A Delsarte–Yudin test of the 4-element subsets of 10 objects as a ground state of 1/r⁴ on S⁸

N = 210 classical particles lie on the unit sphere in ℝ⁹, and r is the chord between two. The energy E sums 1/r⁴ over all 21945 pairs, and E₀ is its minimum. The candidate is the vectors in ℝ¹⁰ with 4 entries 6 and 6 entries −4, normalized, in the hyperplane of zero sum.

Bounds are rounded outwards (lower ones down, upper ones up). Unlike other decimals, differences from a bound (also as percentages) use its printed value, and shares of the slack are rounded so that they add up.

Each has squared length 240. Moving j of the positive entries, in C(4, j) C(6, j) ways, lowers the dot product by 100j, so the inner product of the unit vectors is 1 − (5/12)j.

With t = x·y = 1 − r²/2, a pair has f(t) = 1/(2 − 2t)². The zonal polynomials of S⁸ are P₁ = t, P₂ = (9t² − 1)/8, P₃ = (11t³ − 3t)/8, P₄ = (143t⁴ − 66t² + 3)/80, P₅ = (39t⁵ − 26t³ + 3t)/16, P₆ = (221t⁶ − 195t⁴ + 39t² − 1)/64, … Decimals are calculated from unrounded values, and then rounded.
t | partners n | f | P₂ | P₃ | P₄ | P₅
−2/3 | 15 | 9/100 | 3/8 | −17/108 | 31/1296 | 23/648
−1/4 | 80 | 4/25 | −7/128 | 37/512 | −29/4096 | −391/16384
1/6 | 90 | 9/25 | −3/32 | −97/1728 | 331/20736 | 997/41472
7/12 | 24 | 36/25 | 33/128 | 749/13824 | −12029/331776 | −0.048543
So E/N = ½ Σ n f = 8111/200. The candidate's structure factors S_k = 1 + Σ n P_k are S₁ = 0, S₂ = 0, S₃ = 385/576, S₄ = 18785/13824, S₅ = 34385/55296, S₆ = 0.57191, so it's a 2-design. Any configuration's S_k are sums of squares, and for h = Σ c_k P_k,
2E/N = 210c₀ − h(1) + Σ n (f − h) + Σ_(k≥1) c_k S_k.
A bound needs h ≤ f and c₁, c₂, … ≥ 0.

Interpolating f at its own −2/3, −2/3, −1/4, −1/4, 1/6, 1/6, 7/12, 7/12 gives Newton coefficients 9/100, 27/250, 18/125, 504/3125, 864/3125, 33696/78125, 590976/390625, 373248/78125, and h = 0.4108 + 1.1214 P₁ + 1.9697 P₂ + 2.7269 P₃ + 2.9519 P₄ + 2.7162 P₅ + 1.7064 P₆ + 0.94664 P₇. It proves E₀/N ≥ 35.85, and misses the candidate by (c₃S₃ + c₄S₄ + c₅S₅ + c₆S₆ + c₇S₇)/2 ≈ 4.7.

In an ideal 5-design, the 209 partners would have Σt = −1, Σt² = 67/3, Σt³ = −1, Σt⁴ = 59/11, Σt⁵ = −1. Gauss quadrature puts them at the roots of 143t³ + 33t² − 33t − 3, that is at −0.5707, −0.0863, 0.4262, with weights 31.04, 115.39, 62.57. Let h touch f nearby. The divided differences of f at −3/5, −3/5, 0, 0, 2/5, 2/5 are
order 0: 25/256, 25/256, 1/4, 1/4, 25/36, 25/36
order 1: 125/1024, 65/256, 1/2, 10/9, 125/54
order 2: 225/1024, 105/256, 55/36, 325/108
order 3: 325/1024, 2575/2304, 100/27
order 4: 7375/9216, 17875/6912
order 5: 49375/27648
Newton's products expand as
t + 3/5 = 3/5 + P₁
(t + 3/5)² = 106/225 + (6/5) P₁ + (8/9) P₂
(t + 3/5)²t = 2/15 + (174/275) P₁ + (16/15) P₂ + (8/11) P₃
(t + 3/5)²t² = 58/825 + (18/55) P₁ + (712/975) P₂ + (48/55) P₃ + (80/143) P₄
(t + 3/5)²t²(t − 2/5) = 34/4125 + (258/3575) P₁ + (976/4875) P₂ + (328/825) P₃ + (64/143) P₄ + (16/39) P₅
So h = 353741/912384 + 0.97734 P₁ + (99455/67392) P₂ + (93475/57024) P₃ + (308125/247104) P₄ + (49375/67392) P₅. The slack f − h = (625/27648)(t + 3/5)²t²(t − 2/5)²(91 − 79t)/(1 − t)² is nonnegative on [−1, 1). Hence E₀/N ≥ (210c₀ − h(1))/2 = (210 × 353741/912384 − 4961/768)/2, and
37.47 ≤ E₀/N ≤ 40.56.

These bounds differ by 3.09, which is 60% of the 5.16 saved over random positions. Of the slack, 0.6% comes from t = −2/3, 6.7% from t = −1/4, 3.3% from t = 1/6, 36.6% from t = 7/12, 17.8% from S₃, 27.6% from S₄ and 7.4% from S₅. The candidate is not a ground state: numerical descent reaches a verified E/N ≤ 37.91, which is below the candidate's E/N by 2.65, or 86% of the gap. So 37.47 ≤ E₀/N ≤ 37.91.

Lower degrees give 25 (degree 1, contacts at −0.005), 29 (degree 2, contacts at −1, 0.103), 35.3 (degree 3, contacts at −0.347, 0.307) and 36.5 (degree 4, contacts at −1, −0.25, 0.364).